Contact forces on a line: energy bounds for AABBC with masses 3 : 1 : 1

Particles on a continuous line, at zero total momentum, have H = Σpᵢ²/2mᵢ − Σgᵢⱼ δ(xᵢ − xⱼ), with ħ = 1, masses m_A = 3, m_B = 1 and m_C = 1, and couplings g_AA = 3, g_AB = 1, g_AC = 2, g_BB = −1 and g_BC = 4. Like particles are bosons. Bound the bottom E of the spectrum of AABBC, and test its stability.

Bounds given as decimals are rounded outwards (lower ones down, upper ones up), and decimal values of ε down. Percentages come from the printed numbers.

Pairs. If the kinetic energy is shared out as Σaᵢⱼpᵢⱼ², with pᵢⱼ conjugate to xᵢ − xⱼ, each attractive pair contributes at least −g²/4a. With μ the reduced mass, the naive a = 1/(8μ) drops the pairs' overall motion, and Hall and Post's a = (mᵢ + mⱼ)/(2μΣm) does not. Their optimized version also mixes spectators' momenta into each pᵢⱼ (particles are numbered alphabetically). Percentages are gaps to the best upper bound, relative to its size.
The attractive pairs AA, AB, AC and BC get a = (1/12, 1/6, 1/6, 1/4) and E ≥ −27 + 4 × (−3/2) + 2 × (−6) + 2 × (−16) = −77 (176%), or a = (2/9, 8/27, 8/27, 2/9) and E ≥ −81/8 + 4 × (−27/32) + 2 × (−27/8) + 2 × (−18) = −225/4 (101%). With p₁₂ = (p₁ − p₂)/2, p₁₃ = (p₁ − p₃)/2 + (37/116)p₂ + (15/58)p₄ + (11/58)p₅, p₁₅ = (p₁ − p₅)/2 + (19/80)p₂ + (1/20)(p₃ + p₄) and p₃₅ = (p₃ − p₅)/2 − (9/62)(p₁ + p₂) − (13/62)p₄, the shares can be a = (0.27741, 0.15338, 0.25985, 0.64109), rounded down, and E ≥ −34.81 (25%).

Orderings. Cut space into the orderings of the particles, and split each contact's g into shares y and y′ for the two orderings that meet there. In one ordering, give the particles numbers u that step up by y from left to right. Completing the squares |∂ᵢΨ + 2mᵢuᵢΨ|², with Σmu shifted to 0, absorbs those shares and leaves the energy ε = −2[Σmu² − (Σmu)²/Σm], so E ≥ min ε. One choice is y = g/2. Another is Barta's, 2mᵢuᵢ = −∂ᵢ ln ψ for ψ = exp(−Σκᵢⱼ|xᵢ − xⱼ|) with κ = μg, and then ε is ψ's local energy. Mirror images are counted together.
Here κ = 9/2 (AA), 3/4 (AB), 3/2 (AC), −1/2 (BB) and 2 (BC).
ordering | ε for y = g/2 | 2mu from ψ | its ε
AABBC | −190/9 | −15/2, 3/2, 0, −1, 7 | −139/4
AABCB | −65 | −15/2, 3/2, 0, 3, 3 | −75/4
AACBB | −406/9 | −15/2, 3/2, −1, 4, 3 | −91/4
ABABC | −175/9 | −15/2, −3/2, 3, −1, 7 | −37
ABACB | −238/9 | −15/2, −3/2, 3, 3, 3 | −21
ABBAC | −34/9 | −15/2, −3/2, −5/2, 9/2, 7 | −83/2
ABBCA | −298/9 | −15/2, −3/2, −5/2, 4, 15/2 | −31
ABCAB | −454/9 | −15/2, −3/2, 0, 6, 3 | −21
ABCBA | −91 | −15/2, −3/2, 0, 3/2, 15/2 | −21
ACABB | −154/9 | −15/2, −4, 9/2, 4, 3 | −133/4
ACBAB | −445/9 | −15/2, −4, 5/2, 6, 3 | −31
BAABC | −286/9 | −3, −6, 3, −1, 7 | −37
BAACB | −361/9 | −3, −6, 3, 3, 3 | −21
BABAC | −85/9 | −3, −6, −5/2, 9/2, 7 | −83/2
BACAB | −21 | −3, −6, 0, 6, 3 | −21
BBAAC | −154/9 | −3, −4, −9/2, 9/2, 7 | −175/4
Halving is limited by ABCBA, where u = (0, 1/2, 5/2, 9/2, 5) and E ≥ −2[407/4 − (45/2)²/9] = −91 (226%). Barta's choice is limited by BBAAC, and gives E ≥ −175/4 (57%).

Best shares. Maximizing min ε, with y + y′ ≥ g at each contact, is a convex problem, whose solution is rounded here. The last column compares its multipliers with the orderings' probabilities in the best one-term trial state, each rounded so that they add up to 1.
ordering | y | ε | probability
AABBC | 1.5, 0, −0.5, 3.29 | −28.49 | 0.061 / 0.056
AABCB | 1.5, −0.33, 1.88, 0.71 | −28.51 | 0.079 / 0.099
AACBB | 1.5, 0.05, 2.12, −0.5 | −28.42 | 0.080 / 0.089
ABABC | 0.59, 1, −0.64, 3.26 | −28.53 | 0.046 / 0.041
ABACB | 0.37, 1.33, 1.18, 0.74 | −28.58 | 0.061 / 0.073
ABBAC | 0.58, −0.5, 1.64, 2.24 | −28.55 | 0.027 / 0.024
ABBCA | 0.41, −0.5, 2.85, −0.24 | −28.54 | 0.019 / 0.019
ABCAB | 0.2, 1.46, 0.82, 0.77 | −28.62 | 0.046 / 0.050
ABCBA | 0.23, 1.15, 1.15, 0.23 | −28.15 | 0.010 / 0.011
ACABB | 0.16, 1.95, 1.15, −0.5 | −28.48 | 0.060 / 0.056
ACBAB | −0.04, 2.54, −0.15, 0.59 | −28.49 | 0.044 / 0.043
BAABC | 0.41, 1.5, −0.57, 2.98 | −28.43 | 0.114 / 0.092
BAACB | 0.63, 1.5, 0.91, 1.02 | −28.49 | 0.141 / 0.164
BABAC | 0.42, 0.07, 1.57, 2.04 | −28.46 | 0.066 / 0.055
BACAB | 0.8, 1.09, 1.09, 0.8 | −28.55 | 0.050 / 0.057
BBAAC | −0.5, 0.93, 1.5, 1.84 | −28.58 | 0.096 / 0.071
So E ≥ −28.62, and with six decimals in y, E ≥ −28.50 (2.0%, 0.1 s).

Upper bounds. The state exp(−Σ c × gap between neighbours) is continuous if each rate c depends only on the two groups that the gap separates, and an ordering then has weight Π1/c, as does its mirror image.
Barta's ψ has c = 15/2 (A|ABBC), 3 (B|AABC), 7 (C|AABB), 6 (AA|BBC), 9 (AB|ABC), 23/2 (AC|ABB), 7 (BB|AAC) and 6 (BC|AAB), and the weighted mean of its ε gives E ≤ −27.14. Rates (7.9, 3.5, 6.2, 6.9, 9.4, 11, 7.2, 6.5) give −27.79, and a sum of six such terms gives −27.94 (11 s).

Result. The same method bounds the fragments, whose energies are the break-up thresholds. For the whole cluster, −28.50 ≤ E ≤ −27.94. The thresholds obey E(AABC) ≥ −20.71, E(BBC) + E(AA) ≥ −14.45, E(ABBC) ≥ −12.64 and E(AAB) + E(BC) ≥ −12.21, and the rest are no lower than the last, so AABBC is stable by at least 7.2.